Building Bazley's bound for ¹Σ⁺, ³Σ⁺ and ³Π in CHeH⁷⁺ (line, R = 0.8 bohr)

Two electrons move in the continuum around fixed nuclei: C, H and He lie on a line in that order, with spacing R, where R = 0.8. In atomic units Ĥ = h₁ + h₂ + 1/r₁₂, with h = −∇²/2 − 6/r_C − 1/r_H − 2/r_He. Energies omit the nuclear repulsion, 2/0.8 + 6/0.8 + 12/1.6 = 17.5. The point group is C∞v, of whose rotations about the z axis only multiples of 45° are used to sort the states. In each of the sectors ¹Σ⁺ (totally symmetric), ³Σ⁺ and ³Π (transforming like x), the levels are E₀ ≤ E₁ ≤ …, with each multiplet counted once. Which configurations carry the lower bound on E₀?

Bounds are rounded outwards (lower ones down, upper ones up). Gaps and percentages come from the printed numbers.

The states of h below −1.99 are counted by the eigenvalues above 1 of its Birman–Schwinger kernel. Expanding that in 1950 Sturmians, with a bound on the rest, shows that eigenvalue number 30 is at most 0.984, so there are only 29: 9×σ + 6×π + 3×δ + φ. Gaussian orbitals |i⟩ approximate those, and 4×σ + 2×π more, marked °, allow for correlation. Bounds on their residuals prove h ≥ Σ eᵢ|i⟩⟨i| − 1.99(1 − P), where P projects on all 37. These are the main ones used below, with their radius about the centre of charge, their mean inverse distance from each kind of centre (which shows where they sit) and their e:

orbital | √⟨r²⟩ | ⟨1/r_C⟩ | ⟨1/r_H⟩ | ⟨1/r_He⟩ | e
1σ | 0.523 | 6.00 | 1.26 | 0.63 | −20.518
2σ | 0.783 | 1.36 | 2.13 | 1.29 | −8.435
1π | 0.915 | 1.55 | 1.09 | 0.64 | −6.752
3σ | 1.21 | 1.53 | 0.83 | 0.59 | −6.228
4σ | 1.2 | 1.08 | 1.19 | 1.91 | −5.985
2π | 1.4 | 0.83 | 0.94 | 0.86 | −4.272
5σ | 1.6 | 0.77 | 0.99 | 0.67 | −3.971
3π | 2.0 | 0.75 | 0.63 | 0.45 | −3.391
7σ | 1.8 | 0.79 | 0.81 | 0.92 | −3.040
5π | 2.6 | 0.50 | 0.53 | 0.49 | −2.417
6π | 3.3 | 0.45 | 0.40 | 0.31 | −2.041
10σ° | 1.3 | 2.69 | 1.26 | 0.61 | −1.461
11σ° | 1.2 | 2.46 | 1.73 | 2.32 | −1.325
12σ° | 1.4 | 3.47 | 1.12 | 2.22 | −0.816
8π° | 1.4 | 2.47 | 1.05 | 0.58 | 0.126

Without repulsion a configuration has its bare energy, the sum of its e. A state with an electron outside P is only known to lie above −20.518 − 1.99 = −22.508, a ceiling on every bound from these orbitals. Bazley's projection restores part of the repulsion: by Cauchy–Schwarz, 1/r₁₂ is at least the operator that is (Q r₁₂ Q)⁻¹ on a set Q of configurations and 0 elsewhere, so that replacement lowers every level. A bound is set either by an eigenvalue of the matrix inside Q or by something left outside. Q starts from the lowest configuration. Each later step adds the lowest one outside if that holds the bound down, and otherwise the one that gains most at that step. The first few give a certificate: with their bare energies D on a diagonal and a rounded matrix M ≥ Q r₁₂ Q, completing squares in D + M⁻¹ − x leaves as many negative ones as there are eigenvalues below x. That is done with the exact M⁻¹ and shown rounded, without terms under 0.0005, and rounding M and x can leave it a little below the table's row for the same configurations. The conclusions use each table's last row, and not these short certificates.

¹Σ⁺ has 13·14/2 (σ⊗σ) + 8·9/2 (π⊗π) + 3·4/2 (δ⊗δ) + 1·2/2 (φ⊗φ) = 134 configurations. From above, 128 correlated Gaussians give −37.4334, which leaves 3.6026 to recover from bare (1σ)².

added to Q | its bare energy | bound set by | E₀ ≥ | recovered
(1σ)² | −20.518 − 20.518 = −41.036 | Q's matrix | −38.297 | 76.0%
1σ 3σ | −20.518 − 6.228 = −26.746 | Q's matrix | −38.257 | 77.1%
1σ 12σ° | −20.518 − 0.816 = −21.334 | Q's matrix | −38.234 | 77.8%
1σ 4σ | −20.518 − 5.985 = −26.503 | Q's matrix | −38.205 | 78.6%
1σ 2σ | −20.518 − 8.435 = −28.953 | Q's matrix | −38.165 | 79.7%
1σ 11σ° | −20.518 − 1.325 = −21.843 | Q's matrix | −38.123 | 80.9%
1σ 7σ | −20.518 − 3.040 = −23.558 | Q's matrix | −38.089 | 81.8%
all 134 |  | Q's matrix | −37.802 | 89.8%

For the first three, with x = −38.241:

rows of M | rows of M⁻¹, to four decimals | diagonal of D + M⁻¹ − x
0.366  −0.074  −0.060 | 2.8014  0.2284  0.1404 | 0.0064
−0.074  0.934  −0.043 | 0.2284  1.0910  0.0478 | 12.5860
−0.060  −0.043  1.267 | 0.1404  0.0478  0.7975 | 17.7045

The quadratic form is about 17.705(v₃ + 0.008v₁ + 0.003v₂)² + 12.586(v₂ + 0.018v₁)² + 0.0012v₁². Outside Q nothing is below 1σ 2σ at −28.953, so E₀ ≥ −38.241, against the table's −38.234.

³Σ⁺ has 13·12/2 (σ⊗σ) + 8·7/2 (π⊗π) + 3·2/2 (δ⊗δ) = 109 configurations. From above, 256 correlated Gaussians give −27.8348, which leaves 1.1182 to recover from bare 1σ 2σ.

added to Q | its bare energy | bound set by | E₀ ≥ | recovered
1σ 2σ | −20.518 − 8.435 = −28.953 | Q's matrix | −27.972 | 87.7%
1σ 4σ | −20.518 − 5.985 = −26.503 | Q's matrix | −27.930 | 91.5%
1σ 3σ | −20.518 − 6.228 = −26.746 | Q's matrix | −27.922 | 92.2%
1σ 5σ | −20.518 − 3.971 = −24.489 | Q's matrix | −27.916 | 92.7%
2σ 3σ | −8.435 − 6.228 = −14.663 | Q's matrix | −27.910 | 93.3%
2σ 10σ° | −8.435 − 1.461 = −9.896 | Q's matrix | −27.906 | 93.6%
1σ 7σ | −20.518 − 3.040 = −23.558 | Q's matrix | −27.902 | 94.0%
all 109 |  | Q's matrix | −27.855 | 98.2%

For the first three, with x = −27.924:

rows of M | rows of M⁻¹, to four decimals | diagonal of D + M⁻¹ − x
1.020  −0.297  −0.130 | 1.0583  0.2140  0.1224 | 0.0293
−0.297  1.417  0.091 | 0.2140  0.7533  −0.0422 | 2.1743
−0.130  0.091  0.965 | 0.1224  −0.0422  1.0567 | 2.2347

The quadratic form is about 2.235(v₃ + 0.055v₁ − 0.019v₂)² + 2.173(v₂ + 0.100v₁)² + 0.0011v₁². Outside Q nothing is below 1σ 5σ at −24.489, so E₀ ≥ −27.924, against the table's −27.922.

³Π has 13·8 (σ⊗π) + 8·3 (π⊗δ) + 3·1 (δ⊗φ) = 131 configurations. From above, 256 correlated Gaussians give −25.9329, which leaves 1.3371 to recover from bare 1σ 1π.

added to Q | its bare energy | bound set by | E₀ ≥ | recovered
1σ 1π | −20.518 − 6.752 = −27.270 | Q's matrix | −26.112 | 86.6%
1σ 3π | −20.518 − 3.391 = −23.909 | Q's matrix | −26.084 | 88.7%
1σ 8π° | −20.518 + 0.126 = −20.392 | Q's matrix | −26.065 | 90.1%
1σ 6π | −20.518 − 2.041 = −22.559 | Q's matrix | −26.046 | 91.5%
1σ 2π | −20.518 − 4.272 = −24.790 | Q's matrix | −26.030 | 92.7%
1σ 5π | −20.518 − 2.417 = −22.935 | Q's matrix | −26.023 | 93.3%
1π 3σ | −6.752 − 6.228 = −12.980 | Q's matrix | −26.017 | 93.7%
all 131 |  | Q's matrix | −25.969 | 97.3%

For the first three, with x = −26.067:

rows of M | rows of M⁻¹, to four decimals | diagonal of D + M⁻¹ − x
0.864  −0.212  −0.101 | 1.2180  0.1692  0.1635 | 0.0150
−0.212  1.758  −0.240 | 0.1692  0.6116  0.1637 | 2.7696
−0.101  −0.240  1.001 | 0.1635  0.1637  1.0547 | 6.7297

The quadratic form is about 6.730(v₃ + 0.024v₁ + 0.024v₂)² + 2.766(v₂ + 0.060v₁)² + 0.0012v₁². Outside Q nothing is below 1σ 2π at −24.790, so E₀ ≥ −26.067, against the table's −26.065.

Taking out of the full Q every configuration with an orbital of one symmetry lowers the bounds by:

orbitals | ¹Σ⁺ | ³Σ⁺ | ³Π
σ | 3.234 (to bare (1σ)²) | 1.098 (to bare 1σ 2σ) | 1.301 (to bare 1σ 1π)
π | 0.076 | 0.008 | 1.301 (to bare 1σ 1π)
δ | under 0.001 | under 0.001 | 0.005
φ | under 0.001 | unused | under 0.001

The full bounds took 27 s. In the vector that attains each (uncertified), the slack comes from the projected repulsion and from replacing h by e. Those two parts reach from the unrounded bound up to that vector's own true energy, and so need not add up to the gap to the Gaussians' upper bound. That gap is also given relative to the ionization energy (the ion's ground energy, from a separate trial function, less this level's upper bound: −20.511 + 37.433 = 16.922 for ¹Σ⁺, −20.511 + 27.834 = 7.323 for ³Σ⁺, −20.511 + 25.932 = 5.421 for ³Π).

sector | leading weights | true − projected repulsion | ⟨h₁ + h₂⟩ − bare | gap
¹Σ⁺ | (1σ)² 0.995, 1σ 2σ 0.0010, 1σ 3σ 0.00095 | 3.5088 − 3.1518 = 0.3570 | 0.0348 | 0.3686 (2.2%)
³Σ⁺ | 1σ 2σ 0.978, 1σ 4σ 0.015, 1σ 3σ 0.0044 | 1.0471 − 1.0380 = 0.0091 | 0.0156 | 0.0202 (0.28%)
³Π | 1σ 1π 0.982, 1σ 2π 0.0082, 1σ 3π 0.0061 | 1.2664 − 1.2398 = 0.0266 | 0.0189 | 0.0361 (0.67%)